A particle in a floor plan of 14 rectangles

· · · A · ·
· · B C D ·
E F G H I J
K L M N · ·

The columns are 1, 1, 1, 1, 3 and 4 wide, and the rows, from the top, 2, 1, 1 and 2 high. Bound the lowest eigenvalue λ of the continuum −∇² in the lettered region, with ψ = 0 on its walls. How much does λ rise when one rectangle is removed?

Bounds, including those on each rise, are rounded outwards (lower ones down, upper ones up). Gaps and rises come from the printed bounds.

Enlarging the region lowers λ, so the enclosing 11×6 box gives λ ≥ π²(1/121 + 1/36) ≥ 0.3557. Rounding it into a disc of the same area 26 also lowers it (Faber–Krahn), so λ ≥ 2.4048²π/26 ≥ 0.6987. Along a wall-to-wall chord of length ℓ, the kinetic energy is at least π²/ℓ² per unit probability. Summed over the axis-parallel chords through a point, 1/ℓ² is 1/121 + 1/36 = 157/4356 in H; 1/36 + 1/25 = 61/900 in C; 1/121 + 1/16 = 137/1936 in G; 1/36 + 1/16 = 13/144 in N; 1/25 + 1/16 = 41/400 in B; 1/121 + 1/9 = 130/1089 in E and F; and no less in A, D, I, J, K, L and M. So λ ≥ 157π²/4356 ≥ 0.3557.

The inscribed 4×3 rectangle EFGHKLMN gives λ ≤ 25π²/144 ≤ 1.714. A better trial state mixes the normalized ground states of three rectangles, each extended by zero: u₁ on EFGHKLMN (4×3, level 1.714), u₂ on BCDGHI (5×2, level 2.863) and u₃ on BCGHMN (2×4, level 3.085). Where they overlap, (∫uᵢuⱼ, ∫∇uᵢ·∇uⱼ) is (0.0445, −0.190) for u₁u₂; (0.534, 0.660) for u₁u₃; (0.273, 0.277) for u₂u₃. These are rounded to the safe side, and ψ = 5u₁ + u₂ + u₃ has ∫ψ² ≥ 33.331 and ∫|∇ψ|² ≤ 54.052, so λ ≤ 1.622.

Hersch's method gives each shared edge its own number p, and adds p∫ψ² over that edge to the energy on one side and −p∫ψ² on the other, which changes nothing in total. Each rectangle then separates into intervals with these Robin coefficients at their ends (∞ at walls), and λ is at least the lowest rectangle's level. The table gives each interval's two coefficients and its ground state, with rounded constants and coordinates measured within the rectangle, and adds up the exact levels, each rounded down.

rectangle | x ends: ground state | y ends: ground state | level ≥
A | (∞, ∞): sin(πx) | (−2.91, ∞): sinh(2.91(2−y)) | 9.869 − 8.468 = 1.401
B | (∞, −0.23): sin(1.41x) | (−1.19, ∞): sinh(0.769(1−y)) | 1.985 − 0.593 = 1.392
C | (0.23, 0.81): cos(0.946x − 0.24) | (−0.51, 2.91): sin(0.708(1−y) + 0.24) | 0.895 + 0.501 = 1.396
D | (−0.81, ∞): sinh(0.796(3−x)) | (−0.21, ∞): sin(1.42(1−y)) | −0.635 + 2.028 = 1.393
E | (∞, −0.91): sin(0.515x) | (−0.59, ∞): sin(1.06(1−y)) | 0.265 + 1.133 = 1.398
F | (0.91, −0.63): sinh(0.518x + 0.65) | (−0.37, ∞): sin(1.29(1−y)) | −0.269 + 1.668 = 1.399
G | (0.63, 0.2): cos(0.860x − 0.63) | (−0.13, 1.19): cos(0.813y + 0.16) | 0.740 + 0.660 = 1.400
H | (−0.2, 1.21): sin(0.754(1−x) + 0.56) | (0.39, 0.51): cos(0.913y − 0.40) | 0.568 + 0.833 = 1.401
I | (−1.21, 2.91): sinh(1.21(3−x) + 0.44) | (∞, 0.21): sin(1.69y) | −1.463 + 2.870 = 1.407
J | (−2.91, ∞): sinh(2.91(4−x)) | (∞, ∞): sin(πy) | −8.469 + 9.869 = 1.400
K | (∞, −0.89): sin(0.568x) | (∞, 0.59): sin(1.04y) | 0.322 + 1.087 = 1.409
L | (0.89, −0.17): cos(0.675x − 0.92) | (∞, 0.37): sin(0.968y) | 0.455 + 0.936 = 1.391
M | (0.17, 0.55): cos(0.806x − 0.21) | (∞, 0.13): sin(0.860y) | 0.650 + 0.740 = 1.390
N | (−0.55, ∞): sin(1.11(1−x)) | (∞, −0.39): sin(0.397y) | 1.234 + 0.157 = 1.391

Hence λ ≥ 1.390, set by M. Subdividing tightens this. Each row below uses the optimal p on its grid for the lower bound, and Rayleigh–Ritz with piecewise biquadratic functions for the upper one. Graded parts grow as 1:3:5:… from both ends.

parts per side | numbers p | functions | lower | upper | gap/upper | time
1 | 18 | 37 | 1.396 | 1.513 | 7.7% | 9 ms
2 equal | 92 | 185 | 1.442 | 1.498 | 3.7% | 30 ms
4 equal | 408 | 817 | 1.468 | 1.493 | 1.7% | 70 ms
8 equal | 1712 | 3425 | 1.480 | 1.492 | 0.80% | 0.2 s
8 graded | 1712 | 3425 | 1.4844 | 1.4902 | 0.39% | 0.3 s
16 graded | 7008 | 14017 | 1.4883 | 1.4900 | 0.11% | 1.0 s

The certificate's 1.390 closes 87% of the gap between Faber–Krahn's 0.6987 and the upper bound 1.4900.

Removing a rectangle can only raise λ. The same method encloses the new level, here for seven of the rectangles, favouring the well-occupied ones, beside the (uncertified) probability that each held before. Rises are measured from [1.4883, 1.4900].

removed | probability | lower | upper | rise
C, which cuts off A | 3.0% | 1.648 | 1.650 | 10% to 11%
F | 6.6% | 2.084 | 2.093 | 39% to 41%
G | 15% | 2.519 | 2.526 | 69% to 70%
H | 8.9% | 1.924 | 1.927 | 29% to 30%
I, which cuts off J | 1.2% | 1.570 | 1.573 | 5.3% to 5.7%
L | 22% | 2.171 | 2.179 | 45% to 47%
M | 28% | 2.566 | 2.574 | 72% to 73%